Positive kernels for the spin-½ chain with Ising couplings 1/r³, a transverse field and short-range Ising bonds

Each site n ∈ ℤ has a spin Sₙ of length ½ (ħ = 1), and

H = Σₙ Σᵣ J(r) SˣₙSˣₙ₊ᵣ + Σₙ [−Sᶻₙ − 1.5 SˣₙSˣₙ₊₁],

with J(r) = 1/r³ for every r ≥ 1. Bound the ground-state energy per site, e, with no cut-off on the range.

Bounds are rounded outwards (lower ones down, upper ones up), and each term of a lower bound, such as the self-energy, is rounded down. Gaps and percentages come from the printed numbers.

For a block of ℓ adjacent spins with total spin T, let Q(ℓ) = (Tˣ)² ≥ 0. Summed over positions, it holds each pair at distance r < ℓ with weight 2(ℓ − r), and each (Sˣₙ)² with weight ℓ. Since J = 1, 1/8, 1/27, 1/64, 1/125, 1/216, … is convex, the numbers a(ℓ) = [J(ℓ − 1) − 2J(ℓ) + J(ℓ + 1)]/2 are positive: a(4) ≈ 0.00689, a(5) ≈ 0.00213, a(6) ≈ 0.000828, a(7) ≈ 0.000376, …. Per site, the sum of a(ℓ)Q(ℓ) over ℓ ≥ 4 is ½G(0) (Sˣₙ)² + Σᵣ G(r) SˣₙSˣₙ₊ᵣ, where G equals J for r ≥ 3 and continues inwards along a straight line, G(2) = 101/1728, G(1) = 23/288 and G(0) = 175/1728. G is called a positive kernel because this operator is nonnegative. Odd blocks have half-integer spin and Q ≥ 1/4, so it is even at least (1/4)[a(5) + a(7) + …] ≥ 0.0006.

Taking that operator out of H leaves J − G = 265/288 at r = 1 and 115/1728 at r = 2, the short-range terms, and the self-energy −(175/3456) (Sˣₙ)² = −175/13824. Apart from that constant, this is the sum of the translates of

K = −(167/576) (Sˣ₁Sˣ₂ + Sˣ₂Sˣ₃) + (115/1728) Sˣ₁Sˣ₃ − (1/3) (Sᶻ₁ + Sᶻ₂ + Sᶻ₃),

and so at least K's lowest level per site. The sectors of K begin at −0.51505 for even parity of the number of steps down from all spins up and −0.266 for odd. So e ≥ −0.5151 − 0.0127 + 0.0006 = −0.5272.

A matrix-product state of bond dimension 24, with blocks of over 49 spins bounded piecewise by Cauchy–Schwarz, gives e ≤ −0.50775. It has ⟨Q(4)⟩ = 1.15, ⟨Q(5)⟩ = 1.44, ⟨Q(6)⟩ = 1.72, ⟨Q(7)⟩ = 2.01 and ⟨Q(12)⟩ = 3.44. Its Σ a(ℓ)[⟨Q(ℓ)⟩ − min Q(ℓ)] over 4 ≤ ℓ ≤ 49 is 0.0139, which is 71% of the gap from −0.50775 down to −0.5272.

Using only blocks with ℓ ≥ 6 gives G(0), …, G(4) ≈ 0.0249, 0.0215, 0.0181, 0.0147, 0.01137, so J − G ≈ 0.9785, 0.1069, 0.0223, 0.0043. Sharing each remaining term unevenly among its copies on five spins gives

K = −0.08 Sˣ₁Sˣ₂ − 0.18075 Sˣ₂Sˣ₃ − 0.18075 Sˣ₃Sˣ₄ − 0.08 Sˣ₄Sˣ₅ + 0.04 Sˣ₁Sˣ₃ + 0.0269 Sˣ₂Sˣ₄ + 0.04 Sˣ₃Sˣ₅ + 0.01115 Sˣ₁Sˣ₄ + 0.01115 Sˣ₂Sˣ₅ + 0.0043 Sˣ₁Sˣ₅ − 0.02 Sᶻ₁ − 0.26 Sᶻ₂ − 0.44 Sᶻ₃ − 0.26 Sᶻ₄ − 0.02 Sᶻ₅.

The sectors of K begin at −0.50873 for even parity and −0.491 for odd. So e ≥ −0.5088 − 0.0032 (self-energy) + 0.0001 (odd blocks) − 0.0001 (rounding of the couplings) = −0.512.

Below, couplings that fit in a cluster are bounded by minimizing over density matrices with equal left and right marginals. The longer ones are each set to their least value, −0.25 J(r), or absorbed in a kernel that equals J at those distances. It is the straight line, or an optimized one that may hold any squares of weighted sums of 25 adjacent spins and reweight the odd blocks. A gap is the distance to −0.50775 as a fraction of |e| ≈ 0.50775.

spins | ΣJ beyond the cluster | bond by bond | gap | straight line | gap | optimized | gap | its time
3 | 0.077 | −0.530 | 4.4% | −0.524 | 3.2% | −0.519 | 2.2% | 0.2 s
4 | 0.040 | −0.519 | 2.2% | −0.5145 | 1.3% | −0.5126 | 0.96% | 0.2 s
5 | 0.024 | −0.5142 | 1.3% | −0.5114 | 0.72% | −0.5100 | 0.44% | 0.3 s
6 | 0.016 | −0.5121 | 0.86% | −0.5099 | 0.42% | −0.5091 | 0.27% | 0.4 s
7 | 0.012 | −0.5109 | 0.62% | −0.5092 | 0.29% | −0.50857 | 0.16% | 2 s

Altogether −0.50857 ≤ e ≤ −0.50775. The lower bound comes from the table's optimized entry for seven spins, by a separate certificate that is not printed. On seven spins the optimized kernel leaves a gap of 0.00082, 3.8 times smaller than the 0.00315 from bounding far bonds one by one. The kernels there, and the uncertified means of SˣₙSˣₙ₊ᵣ, are:

r | J | straight-line G | optimized G | mean with the optimized G | in the trial state
0 | – | 0.0097 | 0.0055 | – | –
1 | 1.0 | 0.0087 | 0.0030 | 0.029 | 0.029
2 | 0.13 | 0.0077 | 0.0023 | −0.003 | −0.003
3 | 0.037 | 0.0068 | 0.0018 | −0.005 | −0.004
4 | 0.016 | 0.0058 | 0.0016 | −0.004 | −0.002
5 | 0.0080 | 0.0048 | 0.0016 | −0.005 | −0.001
6 | 0.0046 | 0.0039 | 0.0016 | −0.007 | −0.0003